Entropy of the hard-core lattice gas on the triangle-centred kagome lattice

The infinite triangle-centred kagome lattice has sites A to E in each cell (x,y). The bonds are A–B, A–C(−1,0), A–E(0,−1), B–C, B–C(−1,0), B–D, B–E, B–E(0,−1), C–D, C–E, C–E(1,−1), D–E and their translates, where a bare letter means cell 0. Each site holds n = 0 or 1 particles. The Boltzmann weight has a factor (1 − nᵢnⱼ) for each bond. Z sums these weights on a box of N sites with free boundaries. Bound p = lim (ln Z)/N, the entropy per site.

Bounds are rounded outwards (lower ones down, upper ones up). Gaps and percentages come from the printed numbers.

Give the states 0, 1 independent probabilities (1/2, 1/2) on A and D; (1, 0) on B, C and E, which breaks no exclusion. No state has an entropy above p, so p ≥ 0.2772.

Order the sites by y, then x, then letter, and write the weight as a product of one factor W per site, which depends on that site and on a few earlier ones, its shield. Summing over the last site turns its W into a number R(shield), and so on backwards, so each site multiplies Z by between min R and max R. Moving a positive factor from some sites in one W to their translates in another leaves p unchanged, and can make R more even. Each site is numbered 0, and its shield 1, 2, … is the first k of its list, but always includes those before the semicolon, with which it interacts.
A: C(−1,0), E(0,−1); E(1,−1), E(−1,0), E(2,−1), E(−2,0), E(3,−1), E(−3,0), E(4,−1)
B: A, C(−1,0), E(0,−1); E(1,−1), E(−1,0), E(2,−1), E(−2,0), E(3,−1), E(−3,0)
C: B, E(1,−1); E(2,−1), E(−1,0), E(3,−1), E(−2,0), E(4,−1), E(−3,0), E(5,−1)
D: C, B; E(−1,0), E(2,−1), E(−2,0), E(1,−1), E(3,−1), E(−3,0), E(4,−1)
E: D, C, B; E(−1,0), E(2,−1), E(−2,0), E(1,−1), E(3,−1), E(−3,0)
States that break an exclusion within the shield cannot occur, and are left out.

With nothing moved, only the sites that interact with site 0 matter.
A: With the exclusion already obeyed on 1–2, W = (1 − n₀n₁)(1 − n₀n₂), so R(00) = 2, R(01) = R(10) = 1.
B: With the exclusion already obeyed on 1–2, 1–3 and 2–3, W = (1 − n₀n₁)(1 − n₀n₂)(1 − n₀n₃), so R(000) = 2, R(001) = R(010) = R(100) = 1.
C: W = (1 − n₀n₁)(1 − n₀n₂), so R(00) = 2, R(01) = R(10) = R(11) = 1.
D: With the exclusion already obeyed on 1–2, W = (1 − n₀n₁)(1 − n₀n₂), so R(00) = 2, R(01) = R(10) = 1.
E: With the exclusion already obeyed on 1–2, 1–3 and 2–3, W = (1 − n₀n₁)(1 − n₀n₂)(1 − n₀n₃), so R(000) = 2, R(001) = R(010) = R(100) = 1.
Hence 1 × 1 × 1 × 1 × 1 ≤ e^(5p) ≤ 2 × 2 × 2 × 2 × 2, and 0.000 ≤ p ≤ 0.694.

At k = 2, move factors from 1 of A to 0 of C; 2 of A to 0 of E; 2 of B to 0 of C; 2 of D to 0 of B; 1 of D to 0 of C; 3 of E to 0 of B; 2 of E to 0 of C and 1 of E to 0 of D.
A: With the exclusion already obeyed on 1–2, W = (1 − n₀n₁)(1 − n₀n₂) · 2^(n₁ + n₂), and R = 2 always.
B: With the exclusion already obeyed on 1–2, 1–3 and 2–3, W = (1 − n₀n₁)(1 − n₀n₂)(1 − n₀n₃) · (4/3)^n₂ · (3/5)^n₀ · (2/3)^n₀, so R(000) = 1 + 2/5 = 7/5, R(001) = R(100) = 1, R(010) = 4/3.
C: W = (1 − n₀n₁)(1 − n₀n₂) · (1/2)^n₀ · (3/4)^n₀ · (3/5)^n₀ · (2/3)^n₀, so R(00) = 1 + 3/20 = 23/20, R(01) = R(10) = R(11) = 1.
D: With the exclusion already obeyed on 1–2, W = (1 − n₀n₁)(1 − n₀n₂) · (5/3)^(n₁ + n₂) · (2/3)^n₀, and R = 1 + 2/3 = 5/3 always.
E: With the exclusion already obeyed on 1–2, 1–3 and 2–3, W = (1 − n₀n₁)(1 − n₀n₂)(1 − n₀n₃) · (1/2)^n₀ · (3/2)^(n₁ + n₂ + n₃), and R = 1 + 1/2 = 3/2 always.
Hence 2 × 1 × 1 × 5/3 × 3/2 ≤ e^(5p) ≤ 2 × 7/5 × 23/20 × 5/3 × 3/2, and 0.321 ≤ p ≤ 0.418.

Next, arbitrary moved factors are optimized for each side separately, the lower one by a local search. The upper bound is then the Markov entropy decomposition, which replaces the entropy per site by that of a site given its shield. Gaps are relative to Δ ≈ 0.377, the midpoint of the best bounds.
k | shield states | p ≥ | p ≤ | gap/Δ | time
2 | 18 | 0.3763 | 0.3803 | 1.1% | 0.2 s
3 | 28 | 0.3763 | 0.3803 | 1.1% | 0.2 s
4 | 54 | 0.37684 | 0.37701 | 0.045% | 0.3 s
5 | 106 | 0.376856 | 0.376951 | 0.025% | 0.4 s
6 | 204 | 0.376866 | 0.376881 | 0.0040% | 0.5 s
7 | 400 | 0.3768759 | 0.3768780 | 0.00056% | 0.9 s
8 | 800 | 0.37687620 | 0.37687648 | 7.4×10⁻⁵% | 3 s
9 | 1,600 | 0.376876400 | 0.376876446 | 1.2×10⁻⁵% | 10 s

The Bethe approximation, 0.3958, lies 5.0% of Δ above the best upper bound. At k = 7, the upper bound is 0.694 with nothing moved, 0.38028 with one-site factors, 0.3768812 with pairs and 0.3768780 with triples, as with all factors.

The local distribution that attains the k = 9 upper bound has, uncertified, ⟨nᵢ⟩ = 0.200, against 0.200 in the product state. With an added weight w^(nᵢ) for each site, the bounds on p are these.
w | product state ≥ | k = 7 ≥ | k = 7 ≤
4/5 | 0.234 | 0.3338538 | 0.3338558
7/8 | 0.251 | 0.3507451 | 0.3507471
10/11 | 0.258 | 0.3581070 | 0.3581091
1 | 0.277 | 0.3768759 | 0.3768780
11/10 | 0.296 | 0.3962311 | 0.3962332
8/7 | 0.304 | 0.4041576 | 0.4041597
5/4 | 0.324 | 0.4231113 | 0.4231133